Building a superpotential for a hollow exponential well in two dimensions, one function at a time

In the continuum in two dimensions, H = −∇² + V(r) (ħ = 1, mass ½), with V(r) = −30r e^(−r). Bound the lowest level E with m = 0 and with |m| = 2 by factorizing H. Errors are relative to the binding energy.

Bounds are rounded outwards (lower ones down, upper ones up). Errors come from the printed numbers, unless stated otherwise.

For m = 0 and any φ(r), let A = d/dr − 1/(2r) + φ. On reduced radial functions H = A†A + L, where L = V + φ′ + φ/r − φ², so E ≥ inf L (Barta), as A†A ≥ 0. If the solution of Au = 0 has a finite norm and energy, it gives the upper bound ⟨L⟩. Maximizing inf L is a convex problem. Of 27 candidate terms, each step adds the one that does best and can be rounded and proved in interval arithmetic, with near ties going to the shorter formula. A few of the others, picked by rank, are compared with it, using unrounded and uncertified optima. The tables give each step's bounds, L at a few radii, and the time to round and prove the lower bound. Errors are measured from the middle of the node count's interval.

1. Alone, r/√(25 + r²) leaves an error of 12%. Using r/(25 + r²) instead would make it about the same, and using r e^(−0.04r²) instead would make it about the same. With φ = 3r/√(25 + r²), L = 6/√(25 + r²) − 9r²/(25 + r²) − 3r²/(25 + r²)^(3/2) − 30r e^(−r) ≥ −10.26, tightest at r ≈ 1.1. Here u = √r exp(−3√(25 + r²)).
2. Adding r e^(−2r) removes 32% of the error. That gain would be 58% as large with r/(0.25 + r²), under 1% with 1/√r and under 1% with a constant. With φ = 3.1r/√(25 + r²) − 3r e^(−2r), L = 6.2/√(25 + r²) − 9.61r²/(25 + r²) − 3.1r²/(25 + r²)^(3/2) − 30r e^(−r) − 6e^(−2r) + 6r e^(−2r) + 18.6r²e^(−2r)/√(25 + r²) − 9r²e^(−4r) ≥ −9.9, tightest at r ≈ 0.95. Here u = √r exp(−3.1√(25 + r²) − 0.75e^(−2r) − 1.5r e^(−2r)).
3. Adding r/(25 + r²) removes 96% of the error. That gain would be about as large with r e^(−0.2r), 82% with e^(−0.2r) and under 1% with 1/r. With φ = r/√(25 + r²) − 5.25r e^(−2r) + 21.92r/(25 + r²), L = 2/√(25 + r²) + 43.84/(25 + r²) − r²/(25 + r²) − 44.84r²/(25 + r²)^(3/2) − 30r e^(−r) − 524.3264r²/(25 + r²)² − 10.5e^(−2r) + 10.5r e^(−2r) + 10.5r²e^(−2r)/√(25 + r²) + 230.16r²e^(−2r)/(25 + r²) − 27.5625r²e^(−4r) ≥ −9.154, tightest at r ≈ 0.72 and 1.7.
4. Adding r/(0.25 + r²) removes 55% of the error. That gain would be 82% as large with r e^(−4r²). With φ = 0.9r/√(25 + r²) − 3.9r e^(−2r) + 23.8r/(25 + r²) − 0.305r/(0.25 + r²), φ′ = 22.5/(25 + r²)^(3/2) + 3.9(2r − 1)e^(−2r) − 23.8(5 + r)(r − 5)/(25 + r²)² + 1.22(1 + 2r)(2r − 1)/(1 + 4r²)² and L ≥ −9.137, tightest at r ≈ 0.58 and 1.4.
5. Adding r/√(0.04 + r²) removes 92% of the error. That gain would be 51% as large with r/(0.04 + r²). With φ = 0.1r/√(25 + r²) − 3.41r e^(−2r) + 30.76r/(25 + r²) − 0.2764r/(0.25 + r²) − 0.20858r/√(0.04 + r²), φ′ = 2.5/(25 + r²)^(3/2) + 3.41(2r − 1)e^(−2r) − 30.76(5 + r)(r − 5)/(25 + r²)² + 1.1056(1 + 2r)(2r − 1)/(1 + 4r²)² − 1.0429/(1 + 25r²)^(3/2) and L ≥ −9.1239, tightest at r ≈ 0.20, 0.72 and 1.4.

A validated node count gives −9.122820 < E < −9.122819.
step | lower | error | upper | error | L(0.1) | L(0.66) | L(1.1) | L(1.7) | L(3) | time
1 | −10.26 | 12% | −8.85 | 3.0% | −1.52 | −9.21 | −10.26 | −9.17 | −5.97 | 10 ms
2 | −9.9 | 8.5% | −8.93 | 2.1% | −5.93 | −9.57 | −9.83 | −8.75 | −6.00 | 20 ms
3 | −9.154 | 0.34% | −9.12230 | 0.0057% | −8.403 | −9.151 | −9.136 | −9.153 | −8.989 | 40 ms
4 | −9.137 | 0.16% | −9.12271 | 0.0012% | −8.560 | −9.134 | −9.131 | −9.130 | −9.077 | 70 ms
5 | −9.1239 | 0.012% | u ∉ L² | – | −9.0896 | −9.1238 | −9.1232 | −9.1230 | −9.1237 | 0.1 s

Refitting without one term multiplies the final unrounded error by 1.5 (r/√(25 + r²)), 78 (r e^(−2r)), 120 (r/(25 + r²)), 18 (r/(0.25 + r²)) and 12 (r/√(0.04 + r²)). At step 5 the dual optimum (uncertified), the lowest-energy distribution that these terms can't rule out, puts probabilities 0.043, 0.343, 0.589 and 0.025 at r ≈ 0.203, 0.699, 1.45 and 2.96. Its ⟨r⟩ ≈ 1.18 and ⟨V⟩ ≈ −9.91 compare with the true 1.17 and −9.92.

For |m| = 2, L = V + φ′ + 5φ/r − φ².

1. Alone, r/(25 + r²) leaves an error of 3.6%. Using r e^(−0.04r²) instead would make it 1.1 times as large, and using r e^(−0.2r) instead would make it 1.7 times as large. With φ = 28r/(25 + r²), L = 168/(25 + r²) − 30r e^(−r) − 840r²/(25 + r²)² ≥ −6.43, tightest at r ≈ 1.6. Here u = r^(5/2) (25 + r²)⁻¹⁴.
2. Adding r e^(−r²) removes 88% of the error. That gain would be 70% as large with r e^(−2r). With φ = 28.3r/(25 + r²) − 0.61r e^(−r²), L = 169.8/(25 + r²) − 30r e^(−r) − 857.49r²/(25 + r²)² − 3.66e^(−r²) + 1.22r²e^(−r²) + 34.526r²e^(−r²)/(25 + r²) − 0.3721r²e^(−2r²) ≥ −6.236, tightest at r ≈ 1.0 and 1.9. Here u = r^(5/2) (25 + r²)^(−14.15) exp(−0.305e^(−r²)).
3. Adding r e^(−4r²) removes 37% of the error. That gain would be 23% as large with r e^(−2r). With φ = 28.2r/(25 + r²) − 0.635r e^(−r²) − 0.7r e^(−4r²), L = 169.2/(25 + r²) − 30r e^(−r) − 851.64r²/(25 + r²)² − 3.81e^(−r²) + 1.27r²e^(−r²) + 35.814r²e^(−r²)/(25 + r²) − 0.403225r²e^(−2r²) − 4.2e^(−4r²) + 5.6r²e^(−4r²) + 39.48r²e^(−4r²)/(25 + r²) − 0.889r²e^(−5r²) − 0.49r²e^(−8r²) ≥ −6.226, tightest at r ≈ 1.1 and 1.9.

A validated node count gives −6.2089214 < E < −6.2089213.
step | lower | error | upper | error | L(0.6) | L(1.2) | L(1.7) | L(2.2) | L(3) | time
1 | −6.43 | 3.6% | −6.193 | 0.26% | −3.72 | −6.22 | −6.41 | −6.25 | −6.08 | 10 ms
2 | −6.236 | 0.44% | −6.20855 | 0.0060% | −5.633 | −6.223 | −6.226 | −6.222 | −6.161 | 30 ms
3 | −6.226 | 0.28% | −6.208840 | 0.0013% | −6.186 | −6.220 | −6.219 | −6.208 | −6.133 | 60 ms

At step 2 the dual optimum (uncertified), the lowest-energy distribution that these terms can't rule out, puts probabilities 0.2444, 0.7552 and 0.0004 at r ≈ 1.04, 1.92 and 4.41. Its ⟨r⟩ ≈ 1.71 and ⟨V⟩ ≈ −9.07 compare with the true 1.72 and −9.02.

These factorizations alone put the excitation energy between 2.896 and 2.916.